A lower bound worked in full for the cyanate ion (NCO⁻), (4e, 4o)

The model geometry is linear, with these bond lengths in Å: C–O 1.22; C–N 1.19. H is the Coulomb Hamiltonian of 4 electrons in the 4 natural orbitals of a ¹A₁ CASSCF/cc-pVTZ solution, with 9 inner orbitals (7 a₁, 1 b₁, 1 b₂) kept full.

Orbitals (C2v labels; main atomic weights):
1 (b₁), 2 (b₂): π(C–N); N 2p 65%, C 2p 28%
3 (b₁), 4 (b₂): π*(C–O, C–N); C 2p 51%, N 2p 34%

With E_pq = Σ_σ a†_pσ a_qσ, and leaving out the constant energy of the nuclei and inner orbitals, H = Σ h_pq E_pq + ½ Σ (pq|rs)(E_pq E_rs − δ_qr E_ps). The integrals below, rounded to whole millihartrees (mEh), define this finite model, whose lower bounds say nothing about the continuum. Those not related to them by permutation symmetry are zero.
h₁₁ = −1630, h₂₂ = −1630, h₃₃ = −1161, h₄₄ = −1161, h₁₃ = −243, h₂₄ = −243
(11|11) = 522, (22|22) = 522, (33|33) = 552, (44|44) = 552, (11|22) = 479, (11|33) = 517, (11|44) = 481, (22|33) = 481, (22|44) = 517, (33|44) = 510
(12|12) = 21, (13|13) = 148, (14|14) = 14, (23|23) = 14, (24|24) = 148, (34|34) = 21
(11|13) = 90, (11|24) = 78, (12|14) = 6, (12|23) = 6, (12|34) = 18, (13|22) = 78, (13|24) = 120, (13|33) = 67, (13|44) = 59, (14|23) = 14, (14|34) = 4, (22|24) = 90, (23|34) = 4, (24|33) = 59, (24|44) = 67

Enclose its lowest singlet energy E by a trial state and a certificate short enough to check.

Energy bounds are rounded outwards (lower ones down, upper ones up), and floors on eigenvalues and the certificate's constant are rounded down. Gaps come from the printed energies.

The determinant Φ with occupations |2200⟩ has E₀ = 2h₁₁ + 2h₂₂ + (11|11) + (22|22) + 4(11|22) − 2(12|12) = −3602. These orthogonal functions have its spin:
E₃₁E₄₂Φ, with squared norm 4 and coupling to Φ 4(13|24) − 2(14|23) = 452
E₃₁²Φ/2, with coupling to Φ (13|13) = 148, lies −2h₁₁ + 2h₃₃ − (11|11) + (33|33) − 4(11|22) + 4(22|33) + 2(12|12) − 2(23|23) = 990 above it
E₄₂²Φ/2, with coupling to Φ (24|24) = 148
E₃₁²E₄₂²Φ/4, with coupling to Φ 0
On Φ and these, H − E₀ has the lower triangle [0; 452, 5064; 148, 444, 990; 148, 444, 0, 990; 0, 452, 148, 148, 2060]. The coefficients 1, −0.07, −0.12, −0.12, 0.03 give E ≤ −3602 − 68.2516/1.0493 ≤ −3667.04. Full CI, which is numerically exact, gives E ≤ −3668.778, so the correlation energy E₀ − E is 66.778 mEh.

On 4 electrons, H is a sum over pairs of K = (h + h′)/3 + v, where h and h′ act on the pair's two electrons and v is their repulsion. A singlet has on average 3 singlet and 3 triplet pairs. Each costs at least K's lowest eigenvalue for its spin (the D condition). The normalized pair 11 has 2×(−1630)/3 + 522 = −564.7, and 12 has (−1630 − 1630)/3 + 479 ± 21. Here are K's blocks, as rounded lower triangles, each with a floor on its eigenvalues that was proved by exact elimination.
Singlet 11, 13, 22, 24, 33, 44: [−564.7; 12.7, −265.3; 21.0, 8.5, −564.7; 8.5, 32.0, 12.7, −265.3; 148.0, −19.8, 14.0, 5.7, −222.0; 14.0, 5.7, 148.0, −19.8, 21.0, −222.0] ≥ −632.4
Singlet 12, 14, 23, 34: [−586.7; 3.0, −435.3; 3.0, 138.0, −435.3; 134.0, −18.0, −18.0, −243.0] ≥ −633.3
Triplet 12, 14, 23, 34: [−628.7; −9.0, −463.3; 9.0, −102.0, −463.3; 106.0, −26.0, 26.0, −285.0] ≥ −658.8
Triplet 13, 24: [−561.3; 4.0, −561.3] ≥ −565.4
So E ≥ −3×633.3 − 3×658.8 = −3876.3, a gap of 311% of the correlation energy.

Holes give the Q condition. The full shell has the Fock elements F₁₁ = −1630 + 522 + 2×479 − 21 + 2×517 − 148 + 2×481 − 14 = 1663, F₂₂ = −1630 + 522 + 2×479 − 21 + 2×481 − 14 + 2×517 − 148 = 1663, F₃₃ = −1161 + 552 + 2×517 − 148 + 2×481 − 14 + 2×510 − 21 = 2224, F₄₄ = −1161 + 552 + 2×481 − 14 + 2×517 − 148 + 2×510 − 21 = 2224, F₁₃ = 178 and F₂₄ = 178, and the energy tr(h + F) = 2192. Its 4 holes have −F for h and the same repulsion, and form 3 singlet and 3 triplet pairs.
Singlet 11, 13, 22, 24, 33, 44: [−586.7; 43.4, −630.7; 21.0, 8.5, −586.7; 8.5, 32.0, 43.4, −630.7; 148.0, 10.8, 14.0, 5.7, −930.7; 14.0, 5.7, 148.0, 10.8, 21.0, −930.7] ≥ −997.9
Singlet 12, 14, 23, 34: [−608.7; 24.7, −800.7; 24.7, 138.0, −800.7; 134.0, 3.7, 3.7, −951.7] ≥ −998.0
Triplet 12, 14, 23, 34: [−650.7; 12.7, −828.7; −12.7, −102.0, −828.7; 106.0, −4.3, 4.3, −993.7] ≥ −1024.3
Triplet 13, 24: [−926.7; 4.0, −926.7] ≥ −930.7
So E ≥ 2192 − 3×998.0 − 3×1024.3 = −3874.9, a gap of 309%.

Subtracting squares first does better. Let γ_pq = ⟨E_pq⟩ and Γ_pq,rs = Σ_στ ⟨a†_pσ a†_qτ a_sτ a_rσ⟩ = Γ_qp,sr = Γ_rs,pq in a real state, so that ⟨H⟩ = Σ h_pq γ_pq + ½ Σ (pr|qs) Γ_pq,rs. ‖B‖² is ⟨B†B⟩ summed over any spin components, and P†_pq = a†_p↑a†_q↓ + a†_q↑a†_p↓ (one term if p = q).
s₁ = ‖E₁₃ + 0.87E₂₄ + 0.26E₄₂ + 0.25E₃₁‖² = 0.0625γ₁₁ + 0.0676γ₂₂ + γ₃₃ + 0.7569γ₄₄ + 1.0625Γ₁₃,₃₁ + 0.8245Γ₂₄,₄₂ + 0.5Γ₁₁,₃₃ + 0.955Γ₁₂,₃₄ + 1.87Γ₁₄,₃₂ + 0.4524Γ₂₂,₄₄
s₂ = ‖P†₂₂ + 0.34P†₁₁ + 0.17P†₄₄ + 0.07P†₃₃‖² = 1.1494 − 0.1156γ₁₁ − γ₂₂ − 0.0049γ₃₃ − 0.0289γ₄₄ + 0.0578Γ₁₁,₁₁ + 0.5Γ₂₂,₂₂ + 0.00245Γ₃₃,₃₃ + 0.01445Γ₄₄,₄₄ + 0.34Γ₁₁,₂₂ + 0.0238Γ₁₁,₃₃ + 0.0578Γ₁₁,₄₄ + 0.07Γ₂₂,₃₃ + 0.17Γ₂₂,₄₄ + 0.0119Γ₃₃,₄₄
s₃ = ‖P†₁₂ + 0.69P†₂₃ + 0.12P†₃₄‖² = 2.981 − γ₁₁ − 1.4761γ₂₂ − 0.4905γ₃₃ − 0.0144γ₄₄ − 1.38γ₁₃ − 0.1656γ₂₄ + Γ₁₂,₁₂ + Γ₁₂,₂₁ + 0.4761Γ₂₃,₂₃ + 0.4761Γ₂₃,₃₂ + 0.0144Γ₃₄,₃₄ + 0.0144Γ₃₄,₄₃ + 1.38Γ₁₂,₂₃ + 1.38Γ₁₂,₃₂ + 0.24Γ₁₂,₃₄ + 0.24Γ₁₂,₄₃ + 0.1656Γ₂₃,₃₄ + 0.1656Γ₂₃,₄₃
s₄ = ‖P†₁₁ + 0.26P†₁₃ + 0.13P†₃₃‖² = 1.1521 − 1.0676γ₁₁ − 0.0845γ₃₃ − 0.5876γ₁₃ + 0.5Γ₁₁,₁₁ + 0.0676Γ₁₃,₁₃ + 0.0676Γ₁₃,₃₁ + 0.00845Γ₃₃,₃₃ + 0.52Γ₁₁,₁₃ + 0.13Γ₁₁,₃₃ + 0.0676Γ₁₃,₃₃
s₅ = ‖E₁₄ + 0.55E₃₄ + 0.27E₁₂‖² = 0.0729γ₂₂ + 1.3025γ₄₄ + 0.54γ₂₄ + 0.0729Γ₁₂,₂₁ + Γ₁₄,₄₁ + 0.3025Γ₃₄,₄₃ + 0.54Γ₁₂,₄₁ + 0.297Γ₁₄,₂₃ + 1.1Γ₁₄,₄₃
s₆ = ‖P†₂₂ + 0.15P†₂₄ + 0.14P†₄₄ + 0.07P†₁₃‖² = 1.0744 − 0.0049γ₁₁ − 1.0225γ₂₂ − 0.0049γ₃₃ − 0.0421γ₄₄ − 0.342γ₂₄ + 0.0049Γ₁₃,₁₃ + 0.0049Γ₁₃,₃₁ + 0.5Γ₂₂,₂₂ + 0.0225Γ₂₄,₂₄ + 0.0225Γ₂₄,₄₂ + 0.0098Γ₄₄,₄₄ + 0.14Γ₁₃,₂₂ + 0.021Γ₁₃,₂₄ + 0.021Γ₁₃,₄₂ + 0.0196Γ₁₃,₄₄ + 0.3Γ₂₂,₂₄ + 0.14Γ₂₂,₄₄ + 0.042Γ₂₄,₄₄
s₇ = ‖P†₂₃ − 0.68P†₁₂ − 0.11P†₃₄‖² = 2.949 − 0.4624γ₁₁ − 1.4624γ₂₂ − 1.0121γ₃₃ − 0.0121γ₄₄ + 1.36γ₁₃ + 0.22γ₂₄ + 0.4624Γ₁₂,₁₂ + 0.4624Γ₁₂,₂₁ + Γ₂₃,₂₃ + Γ₂₃,₃₂ + 0.0121Γ₃₄,₃₄ + 0.0121Γ₃₄,₄₃ − 1.36Γ₁₂,₂₃ − 1.36Γ₁₂,₃₂ + 0.1496Γ₁₂,₃₄ + 0.1496Γ₁₂,₄₃ − 0.22Γ₂₃,₃₄ − 0.22Γ₂₃,₄₃
s₈ = ‖E₂₄ − 0.89E₁₃ + 0.03E₃₁ + 0.02E₄₂‖² = 0.0009γ₁₁ + 0.0004γ₂₂ + 0.7921γ₃₃ + γ₄₄ + 0.793Γ₁₃,₃₁ + 1.0004Γ₂₄,₄₂ − 0.0534Γ₁₁,₃₃ + 0.0244Γ₁₂,₃₄ − 1.7788Γ₁₄,₃₂ + 0.04Γ₂₂,₄₄
s₉ = ‖E₁₂ + 0.83E₃₄ − 0.73E₁₄‖² = γ₂₂ + 1.2218γ₄₄ − 1.46γ₂₄ + Γ₁₂,₂₁ + 0.5329Γ₁₄,₄₁ + 0.6889Γ₃₄,₄₃ − 1.46Γ₁₂,₄₁ + 1.66Γ₁₄,₂₃ − 1.2118Γ₁₄,₄₃
s₁₀ = ‖P†₁₁ − 0.35P†₂₂ + 0.12P†₃₃‖² = 1.1369 − γ₁₁ − 0.1225γ₂₂ − 0.0144γ₃₃ + 0.5Γ₁₁,₁₁ + 0.06125Γ₂₂,₂₂ + 0.0072Γ₃₃,₃₃ − 0.35Γ₁₁,₂₂ + 0.12Γ₁₁,₃₃ − 0.042Γ₂₂,₃₃

In ⟨H⟩ − 213s₁ − 88s₂ − 35.8s₃ − 55s₄ − 55.2s₅ − 67s₆ − 27.7s₇ − 49s₈ − 8s₉ − 32.7s₁₀, these coefficients change:
constant: −1.1494×88 − 2.981×35.8 − 1.1521×55 − 1.0744×67 − 2.949×27.7 − 1.1369×32.7 ≥ −462.09
γ₁₁: −1630 − 0.0625×213 + 0.1156×88 + 35.8 + 1.0676×55 + 0.0049×67 + 0.4624×27.7 − 0.0009×49 + 32.7 ≈ −1492.83
γ₂₂: −1630 − 0.0676×213 + 88 + 1.4761×35.8 − 0.0729×55.2 + 1.0225×67 + 1.4624×27.7 − 0.0004×49 − 8 + 0.1225×32.7 ≈ −1402.58
γ₃₃: −1161 − 213 + 0.0049×88 + 0.4905×35.8 + 0.0845×55 + 0.0049×67 + 1.0121×27.7 − 0.7921×49 + 0.0144×32.7 ≈ −1361.34
γ₄₄: −1161 − 0.7569×213 + 0.0289×88 + 0.0144×35.8 − 1.3025×55.2 + 0.0421×67 + 0.0121×27.7 − 49 − 1.2218×8 ≈ −1446.68
γ₁₃: −486 + 1.38×35.8 + 0.5876×55 − 1.36×27.7 = −441.95
γ₂₄: −486 + 0.1656×35.8 − 0.54×55.2 + 0.342×67 − 0.22×27.7 + 1.46×8 ≈ −481.38
Γ₁₁,₁₁: 261 − 0.0578×88 − 0.5×55 − 0.5×32.7 ≈ 212.06
Γ₁₂,₁₂: 479 − 35.8 − 0.4624×27.7 ≈ 430.39
Γ₁₂,₂₁: 21 − 35.8 − 0.0729×55.2 − 0.4624×27.7 − 8 ≈ −39.63
Γ₁₃,₁₃: 517 − 0.0676×55 − 0.0049×67 ≈ 512.95
Γ₁₃,₃₁: 148 − 1.0625×213 − 0.0676×55 − 0.0049×67 − 0.793×49 ≈ −121.22
Γ₁₄,₄₁: 14 − 55.2 − 0.5329×8 ≈ −45.46
Γ₂₂,₂₂: 261 − 0.5×88 − 0.5×67 − 0.06125×32.7 ≈ 181.5
Γ₂₃,₂₃: 481 − 0.4761×35.8 − 27.7 ≈ 436.26
Γ₂₃,₃₂: 14 − 0.4761×35.8 − 27.7 ≈ −30.74
Γ₂₄,₂₄: 517 − 0.0225×67 ≈ 515.49
Γ₂₄,₄₂: 148 − 0.8245×213 − 0.0225×67 − 1.0004×49 ≈ −78.15
Γ₃₃,₃₃: 276 − 0.00245×88 − 0.00845×55 − 0.0072×32.7 ≈ 275.08
Γ₃₄,₃₄: 510 − 0.0144×35.8 − 0.0121×27.7 ≈ 509.15
Γ₃₄,₄₃: 21 − 0.0144×35.8 − 0.3025×55.2 − 0.0121×27.7 − 0.6889×8 ≈ −2.06
Γ₄₄,₄₄: 276 − 0.01445×88 − 0.0098×67 ≈ 274.07
Γ₁₁,₁₃: 180 − 0.52×55 = 151.4
Γ₁₁,₂₂: 21 − 0.34×88 + 0.35×32.7 ≈ 2.53
Γ₁₁,₃₃: 148 − 0.5×213 − 0.0238×88 − 0.13×55 + 0.0534×49 − 0.12×32.7 ≈ 30.95
Γ₁₁,₄₄: 14 − 0.0578×88 ≈ 8.91
Γ₁₂,₂₃: 12 − 1.38×35.8 + 1.36×27.7 ≈ 0.27
Γ₁₂,₃₂: 156 − 1.38×35.8 + 1.36×27.7 ≈ 144.27
Γ₁₂,₃₄: 240 − 0.955×213 − 0.24×35.8 − 0.1496×27.7 − 0.0244×49 ≈ 22.65
Γ₁₂,₄₁: 12 − 0.54×55.2 + 1.46×8 ≈ −6.13
Γ₁₂,₄₃: 28 − 0.24×35.8 − 0.1496×27.7 ≈ 15.26
Γ₁₃,₂₂: 12 − 0.14×67 = 2.62
Γ₁₃,₂₄: 36 − 0.021×67 ≈ 34.59
Γ₁₃,₃₃: 134 − 0.0676×55 ≈ 130.28
Γ₁₃,₄₂: 28 − 0.021×67 ≈ 26.59
Γ₁₃,₄₄: 8 − 0.0196×67 ≈ 6.69
Γ₁₄,₂₃: 36 − 0.297×55.2 − 1.66×8 ≈ 6.33
Γ₁₄,₃₂: 240 − 1.87×213 + 1.7788×49 ≈ −71.15
Γ₁₄,₄₃: 8 − 1.1×55.2 + 1.2118×8 ≈ −43.03
Γ₂₂,₂₄: 180 − 0.3×67 = 159.9
Γ₂₂,₃₃: 14 − 0.07×88 + 0.042×32.7 ≈ 9.21
Γ₂₂,₄₄: 148 − 0.4524×213 − 0.17×88 − 0.14×67 − 0.04×49 ≈ 25.34
Γ₂₃,₃₄: 8 − 0.1656×35.8 + 0.22×27.7 ≈ 8.17
Γ₂₃,₄₃: 118 − 0.1656×35.8 + 0.22×27.7 ≈ 118.17
Γ₂₄,₄₄: 134 − 0.042×67 ≈ 131.19
Γ₃₃,₄₄: 21 − 0.0119×88 ≈ 19.95
Sharing each, unrounded, among its equal moments gives new integrals, and a new K.
Singlet 11, 13, 22, 24, 33, 44: [−571.09; 2.89, −559.65; 2.53, 1.85, −572.06; 8.49, 30.59, −0.40, −512.40; 30.95, −12.05, 9.21, 5.66, −357.39; 8.91, 4.73, 25.34, −20.70, 19.95, −416.31] ≥ −576.88
Singlet 12, 14, 23, 34: [−574.38; −5.29, −544.30; −1.39, −32.41, −515.79; 18.96, −36.17, −17.06, −428.92] ≥ −576.85
Triplet 12, 14, 23, 34: [−495.11; 0.83, −453.37; 1.66, 38.74, −454.31; 3.69, 6.85, 25.23, −424.80] ≥ −495.36
Triplet 13, 24: [−317.22; 4.00, −356.11] ≥ −356.53
So E ≥ −462.09 − 3×576.88 − 3×495.36 = −3678.81, a gap of 15%, and with the short trial state −3678.81 ≤ E ≤ −3667.04.

What each square buys, with the weights optimized afresh each time:
square | E ≥ with those up to it | E ≥ with all but it
s₁ | −3733.2 | −3850.9
s₂ | −3723.0 | −3712.2
s₃ | −3710.6 | −3703.8
s₄ | −3692.8 | −3687.8
s₅ | −3686.4 | −3684.0
s₆ | −3685.3 | −3684.9
s₇ | −3680.7 | −3684.8
s₈ | −3678.9 | −3680.7
s₉ | −3678.9 | −3678.9
s₁₀ | −3678.1 | −3678.9

A semidefinite program over all squares of aa, a†a† and a†a (DQG) certifies −3670.547 (a gap of 2.6%, in 0.03 s). Adding T1 and T2′, the sums of two squares of cubic operators whose three-electron terms cancel, gives −3669.284 (a gap of 0.76%, in 0.07 s).